Squares of differential operators for a quartic dispersion

(a) On the line, with p = −i d/dx, let H = p⁴ + (1/2)p² + x⁴ − x². Enclose E₀, the infimum of ⟨H⟩.
(b) As in (a), with H = p⁴ + (1/2)p² + x⁴ − 3x².
(c) As in (a), with H = p⁴ + (1/2)p² + x⁴ − 4x².

Bounds are rounded outwards (lower ones down, upper ones up). Gaps and percentages come from the rounded numbers as printed.

(a) H is real, so take ψ real. Products are reduced by parts: ∫fψψ′ = −½∫f′ψ², ∫fψ′ψ″ = −½∫f′ψ′² and ∫fψψ″ = ∫(½f″ψ² − fψ′²).

The squares
  ‖ψ″ + (3/10)ψ‖² = ⟨p⁴ − (3/5)p² + 9/100⟩
  ‖x²ψ − (4/5)ψ‖² = ⟨x⁴ − (8/5)x² + 16/25⟩
  (11/10)‖ψ′ + (8/11)xψ‖² = ⟨(11/10)p² + (32/55)x² − 4/5⟩
  (1/55)‖xψ‖² = ⟨(1/55)x²⟩
add up to ⟨H − 7/100⟩, so E₀ ≥ 7/100 = 0.07.

Mixing xψ′ into the squares does better:
  ‖ψ″ + x²ψ + (7/5)xψ′ + (13/25)ψ‖² = ⟨p⁴ − (1/25)px²p − (61/25)p² + x⁴ − (79/25)x² + 964/625⟩
  (1/25)‖xψ′ + (4/5)ψ‖² = ⟨(1/25)px²p − 4/625⟩
  (147/50)‖ψ′ + (6/7)xψ‖² = ⟨(147/50)p² + (54/25)x² − 63/25⟩
These add up to ⟨H − 123/125⟩, so E₀ ≥ 123/125 = 0.984.

The state e^(−x²/2) has ⟨p⁴⟩ = 3/4, ⟨p²⟩ = 1/2, ⟨x⁴⟩ = 3/4 and ⟨x²⟩ = 1/2, so E₀ ≤ 3/4 + 1/4 + 3/4 − 1/2 = 5/4 = 1.25.

The state (1 + x²/3)e^(−2x²/3) has ⟨p⁴⟩ = 140/249, ⟨p²⟩ = 110/249, ⟨x⁴⟩ = 4833/5312 and ⟨x²⟩ = 381/664, so E₀ ≤ 140/249 + 55/249 + 4833/5312 − 381/664 = 5945/5312 < 1.120.

So 0.984 ≤ E₀ ≤ 1.120, a gap of 10% of the height above the least value of H's Weyl symbol (1.34). Numerically (uncertified) E₀ ≈ 1.0864. On the same scale the lower bounds 0.070 and 0.984 miss it by 76% and 7.6%, and the upper bounds 1.250 and 1.120 by 12% and 2.5%.

(b) The squares
  ‖ψ″ + (1/5)ψ‖² = ⟨p⁴ − (2/5)p² + 1/25⟩
  ‖x²ψ − (8/5)ψ‖² = ⟨x⁴ − (16/5)x² + 64/25⟩
  (9/10)‖ψ′ + (4/9)xψ‖² = ⟨(9/10)p² + (8/45)x² − 2/5⟩
  (1/45)‖xψ‖² = ⟨(1/45)x²⟩
add up to ⟨H + 11/5⟩, so E₀ ≥ −11/5 = −2.2.

Mixing xψ′ into the squares does better:
  ‖ψ″ + x²ψ + (7/5)xψ′ + (3/20)ψ‖² = ⟨p⁴ − (1/25)px²p − (17/10)p² + x⁴ − (39/10)x² + 29/16⟩
  (1/25)‖xψ′ + ψ‖² = ⟨(1/25)px²p⟩
  (11/5)‖ψ′ + (7/11)xψ‖² = ⟨(11/5)p² + (49/55)x² − 7/5⟩
  (1/110)‖xψ‖² = ⟨(1/110)x²⟩
These add up to ⟨H + 33/80⟩, so E₀ ≥ −33/80 > −0.413.

The state e^(−x²/3) has ⟨p⁴⟩ = 1/3, ⟨p²⟩ = 1/3, ⟨x⁴⟩ = 27/16 and ⟨x²⟩ = 3/4, so E₀ ≤ 1/3 + 1/6 + 27/16 − 9/4 = −1/16 < −0.062.

The state (1 + x²/3)e^(−x²/2) has ⟨p⁴⟩ = 19/68, ⟨p²⟩ = 31/102, ⟨x⁴⟩ = 131/68 and ⟨x²⟩ = 29/34, so E₀ ≤ 19/68 + 31/204 + 131/68 − 87/34 = −41/204 < −0.200.

So −0.413 ≤ E₀ ≤ −0.200, a gap of 11% of the height above the least value of H's Weyl symbol (1.97). Numerically (uncertified) E₀ ≈ −0.2768. On the same scale the lower bounds −2.200 and −0.413 miss it by 98% and 6.9%, and the upper bounds −0.062 and −0.200 by 11% and 3.9%.

(c) The squares
  ‖ψ″‖² = ⟨p⁴⟩
  ‖x²ψ − 2ψ‖² = ⟨x⁴ − 4x² + 4⟩
  (1/2)‖ψ′‖² = ⟨(1/2)p²⟩
add up to ⟨H + 4⟩, so E₀ ≥ −4.

Mixing xψ′ into the squares does better:
  ‖ψ″ + x²ψ + (7/5)xψ′ − (1/10)ψ‖² = ⟨p⁴ − (1/25)px²p − (6/5)p² + x⁴ − (22/5)x² + 43/20⟩
  (1/25)‖xψ′ + ψ‖² = ⟨(1/25)px²p⟩
  (17/10)‖ψ′ + (8/17)xψ‖² = ⟨(17/10)p² + (32/85)x² − 4/5⟩
  (2/85)‖xψ‖² = ⟨(2/85)x²⟩
These add up to ⟨H + 27/20⟩, so E₀ ≥ −27/20 = −1.35.

The state e^(−x²/4) has ⟨p⁴⟩ = 3/16, ⟨p²⟩ = 1/4, ⟨x⁴⟩ = 3 and ⟨x²⟩ = 1, so E₀ ≤ 3/16 + 1/8 + 3 − 4 = −11/16 < −0.687.

The state (1 + x²/2)e^(−x²/2) has ⟨p⁴⟩ = 11/36, ⟨p²⟩ = 5/18, ⟨x⁴⟩ = 91/36 and ⟨x²⟩ = 55/54, so E₀ ≤ 11/36 + 5/36 + 91/36 − 110/27 = −119/108 < −1.101.

So −1.350 ≤ E₀ ≤ −1.101, a gap of 8.8% of the height above the least value of H's Weyl symbol (2.83). Numerically (uncertified) E₀ ≈ −1.1743. On the same scale the lower bounds −4.000 and −1.350 miss it by 100% and 6.2%, and the upper bounds −0.687 and −1.101 by 17% and 2.6%.